The Neumann gap of a polyomino of 18 squares

A B · C · · ·
· D · E F · ·
G H I J K L M
N · · · O · P
Q R · · · · ·

With ∂ψ/∂n = 0 on the boundary of these 18 unit squares, the continuum −∇² has λ₁ = 0. Bound λ₂. Does the Payne–Weinberger bound for convex regions survive?

Bounds are rounded outwards (lower ones down, upper ones up). Widths and ratios come from the printed bounds.

Let m be the mean of ψ on a square. Over adjacent pairs, Σ(m − m′)² ≤ ∫|∇ψ|², and the variance within the squares is at most ∫|∇ψ|²/π². Adding the variances between and within them gives 1/λ₂ ≤ 1/a + 1/π², where a is the gap of the squares' graph Laplacian.

Dropping FK leaves a tree. Join every pair of squares by its path. By Cauchy–Schwarz, 18/a is at most the largest total length of the paths through one link.

link | smaller side | sizes | each side's summed distances to it | total length
IJ | ABDGHINQR | 9, 9 | 24, 17 | 9×9 + 9×24 + 9×17 = 450
HI | ABDGHNQR | 8, 10 | 16, 26 | 8×10 + 10×16 + 8×26 = 448
JK | KLMOP | 5, 13 | 7, 38 | 5×13 + 13×7 + 5×38 = 346
GH | GNQR | 4, 14 | 6, 42 | 4×14 + 14×6 + 4×42 = 308
GN | NQR | 3, 15 | 3, 56 | 3×15 + 15×3 + 3×56 = 258
KL | LMP | 3, 15 | 3, 52 | 3×15 + 15×3 + 3×52 = 246
DH | ABD | 3, 15 | 3, 46 | 3×15 + 15×3 + 3×46 = 228
EJ | CEF | 3, 15 | 2, 45 | 3×15 + 15×2 + 3×45 = 210
NQ | QR | 2, 16 | 1, 71 | 2×16 + 16×1 + 2×71 = 190
LM | MP | 2, 16 | 1, 67 | 2×16 + 16×1 + 2×67 = 182
BD | AB | 2, 16 | 1, 61 | 2×16 + 16×1 + 2×61 = 170
QR | R | 1, 17 | 0, 87 | 17 + 87 = 104
MP | P | 1, 17 | 0, 83 | 17 + 83 = 100
AB | A | 1, 17 | 0, 77 | 17 + 77 = 94
CE | C | 1, 17 | 0, 61 | 17 + 61 = 78
EF | F | 1, 17 | 0, 61 | 17 + 61 = 78
KO | O | 1, 17 | 0, 57 | 17 + 57 = 74

So a ≥ 1/25 and λ₂ ≥ 0.0398. The full Laplacian has the diagonal (1, 2, 1, 2, 3, 2, 2, 3, 2, 3, 4, 2, 2, 2, 1, 1, 2, 1). With 0.0671 taken off it, the pivots are 0.933, 0.861, 0.933, 0.771, 1.86, 1.40, 1.93, 1.12, 1.04, 1.23, 1.65, 1.33, 1.18, 0.543, −0.643, 0.532, 1.07, 0.00024. Only O's is negative, so a > 0.0671 and λ₂ ≥ 0.0666. From above, try a bilinear ψ with these corner values:

 14  14  14 −12 −12   ·   ·   ·
 15  13  13 −11 −12 −13   ·   ·
 15  13   8  −6 −11 −15 −19 −21
 17  15   5  −3 −12 −15 −20 −21
 20  21  23   · −15 −14 −21 −21
 22  22  23   ·   ·   ·   ·   ·

Summed from A to R, ∫|∇ψ|² = (10 + 6 + 4 + 100 + 124 + 48 + 48 + 364 + 762 + 316 + 76 + 124 + 16 + 132 + 28 + 4 + 16 + 16)/6 = 1097/3, ∫ψ² = (7060 + 6564 + 4972 + 5014 + 3658 + 5874 + 8124 + 3958 + 408 + 2458 + 6358 + 10774 + 14770 + 12054 + 7066 + 15502 + 16264 + 17830)/36 = 37177/9 and ∫ψ = −3/4. Without its mean, ψ gives λ₂ ≤ 0.0886. On triangles of diameter h, Crouzeix–Raviart elements with Liu's correction, and conforming linear ones, give these lower and upper bounds:

h | edges | lower | upper | width/upper | time
1 | 126 | 0.0710 | 0.0901 | 21% | 10 ms
1/2 | 468 | 0.0762 | 0.0839 | 9.2% | 20 ms
1/4 | 1800 | 0.0784 | 0.0815 | 3.8% | 50 ms
1/8 | 7056 | 0.0793 | 0.0806 | 1.6% | 0.3 s (also bounding λ₃ to λ₆)

The farthest corners are 7 apart across and 4 in height. For a convex region, Payne and Weinberger would give λ₂ ≥ π²/65 ≥ 0.1518. Here that is false: it is 1.88 times the upper bound 0.0806, and the bilinear trial state already refutes it.